Weighted Anderson clusters for a spin-(½, ½, 1) Heisenberg strip with three sites, one triangle and one pentagon per cell

Each cell n ∈ ℤ has spins aₙ, bₙ and cₙ of lengths ½, ½ and 1 (ħ = 1), and

H = Σₙ [aₙ·bₙ + aₙ·cₙ + cₙ·aₙ₊₁ + 0.5 bₙ·bₙ₊₁ + cₙ·cₙ₊₁].

Bound the ground-state energy per cell, e, by sharing each coupling among its copies in a finite cluster, equally and then optimally.

Gaps come from the printed, rounded bounds.

If the translates of K add up to H, then e is at least K's lowest level. All bounds are verified and rounded outwards. On the consecutive sites b₁, c₁, a₂, b₂, c₂ (written b₁…c₂), equal shares give

K = a₂·b₂ + a₂·c₂ + c₁·a₂ + (1/2) b₁·b₂ + c₁·c₂.

The sectors of K begin at −(19 + 2√3)/8 ≈ −2.80801 for total spin ½ (6 multiplets), −2.153 for 3/2 (7), −0.635 for 5/2 (4) and 2.375 for 7/2 (1). So e ≥ −2.809.

On c₁…c₃, equal shares give

K = (1/2) (a₂·b₂ + a₃·b₃ + a₂·c₂ + a₃·c₃ + c₁·a₂ + c₂·a₃ + b₂·b₃ + c₁·c₂ + c₂·c₃).

The lowest sectors of K begin at −2.497 for total spin 0 (13 multiplets), −2.458 for 1 (30), −1.989 for 2 (29) and −1.173 for 3 (17). So e ≥ −2.497.

The lowest multiplet has ⟨a₂·c₂⟩ = 0.23 and ⟨a₃·c₃⟩ = −0.88; ⟨c₁·a₂⟩ = −0.88 and ⟨c₂·a₃⟩ = 0.23. To first order, moving part of a positive coupling to a copy with a higher mean raises the level. Optimizing and rounding gives

K = 0.5 a₂·b₂ + 0.5 a₃·b₃ + 0.6 a₂·c₂ + 0.4 a₃·c₃ + 0.4 c₁·a₂ + 0.6 c₂·a₃ + 0.5 b₂·b₃ + 0.5 c₁·c₂ + 0.5 c₂·c₃.

The lowest sectors of K begin at −2.305 for total spin 0, −2.450 for 1, −2.189 for 2 and −1.425 for 3. So e ≥ −2.450. This cluster's −2.446 in the table below uses the shares before rounding.

Matrix-product states of bond dimension χ give e ≤ −1.892 (χ = 2), −2.201 (χ = 4), −2.261 (χ = 8), −2.298 (χ = 16), −2.302 (χ = 32) and −2.303 (χ = 48). For 9 of the 18 clusters tried, picked by their results, the table has the lower bound with equal shares, that level's total spin, and the bound with optimized shares. A gap is the distance to −2.303 as a fraction of |e| ≈ 2.303.

cluster | spins | states | equal shares | total spin | gap | optimized | gap | time
b₁…c₂ | 5 | 72 | −2.809 | ½ | 22% | −2.809 | 22% | 0.01 s
a₁…c₂ | 6 | 144 | −2.964 | 0 | 29% | −2.809 | 22% | 0.03 s
c₁…c₃ | 7 | 432 | −2.497 | 0 | 8.4% | −2.446 | 6.2% | 0.03 s
a₁…b₃ | 8 | 576 | −3.039 | 0 | 32% | −2.780 | 21% | 0.04 s
b₁…c₃ | 8 | 864 | −2.502 | ½ | 8.6% | −2.424 | 5.3% | 0.07 s
c₁…a₄ | 8 | 864 | −2.753 | ½ | 20% | −2.446 | 6.2% | 0.09 s
a₁…c₃ | 9 | 1728 | −2.577 | 0 | 12% | −2.414 | 4.8% | 0.2 s
c₁…c₄ | 10 | 5184 | −2.444 | 0 | 6.1% | −2.382 | 3.4% | 0.3 s
b₁…c₄ | 11 | 10368 | −2.447 | ½ | 6.3% | −2.380 | 3.3% | 0.6 s

So −2.380 ≤ e ≤ −2.303. The lower bound comes from the row b₁…c₄, whose shares are listed below. Optimized, b₁…c₃ already beats the −2.444 of ten spins with equal shares. The cluster a₁…b₃, which cuts c₀·a₁, b₀·b₁, c₀·c₁ on the left and a₃·c₃, b₃·b₄, c₂·c₃ on the right, leaves an optimized gap of 0.477, which is 3.9 times the 0.121 of b₁…c₃, which cuts a₁·b₁, a₁·c₁, b₀·b₁, c₀·c₁ on the left and c₃·a₄, b₃·b₄, c₃·c₄ on the right. On a₁…c₃ optimizing gains 0.163. With the rest kept equal, reweighting aₙ·bₙ, aₙ·cₙ, cₙ·aₙ₊₁ and cₙ·cₙ₊₁ alone recovers over 99.9% of the unrounded gain; bₙ·bₙ₊₁ alone, 4% (separate gains need not add up).

On b₁…c₄, the rounded shares below, listed from left to right, prove e ≥ −2.380. At the optimum, some state of the lowest level gives all copies of a term one mean. The means are uncertified.

term | copies' means at equal shares | new shares | common mean at the optimum | trial state
aₙ·bₙ | −0.52, −0.65, −0.65 | 0.26, 0.65, 0.09 | −0.667 | −0.657
aₙ·cₙ | 0.21, −0.15, −0.30 | 0.33, 0.48, 0.19 | −0.111 | −0.145
cₙ·aₙ₊₁ | −0.56, −0.19, 0.05 | 0.24, 0.49, 0.27 | −0.141 | −0.145
bₙ·bₙ₊₁ | −0.42, −0.13, −0.14 | 0.05, 0.25, 0.2 | −0.126 | −0.133
cₙ·cₙ₊₁ | −1.50, −1.19, −1.55 | 0.27, 0.49, 0.24 | −1.398 | −1.291

Periodic rings have the uncertified energies per cell −2.1407 for 3 cells (above [−2.380, −2.303]) and −2.3533 for 4 (inside).

With coupling J on aₙ·bₙ, aₙ·cₙ, cₙ·aₙ₊₁ and cₙ·cₙ₊₁, the cluster c₁…c₃ has these rounded best shares. The upper bounds use χ ≤ 16.

J | equal-share bound | shares of aₙ·bₙ | aₙ·cₙ | cₙ·aₙ₊₁ | cₙ·cₙ₊₁ | e ≥ | e ≤
0.25 | −0.886 | 0.125, 0.125 | 0.15, 0.1 | 0.1, 0.15 | 0.125, 0.125 | −0.834 | −0.672
0.5 | −1.413 | 0.25, 0.25 | 0.3, 0.2 | 0.2, 0.3 | 0.25, 0.25 | −1.337 | −1.192
1.5 | −3.630 | 0.75, 0.75 | 0.85, 0.65 | 0.65, 0.85 | 0.75, 0.75 | −3.608 | −3.422
2 | −4.815 | 1, 1 | 1.1, 0.9 | 0.9, 1.1 | 1, 1 | −4.783 | −4.550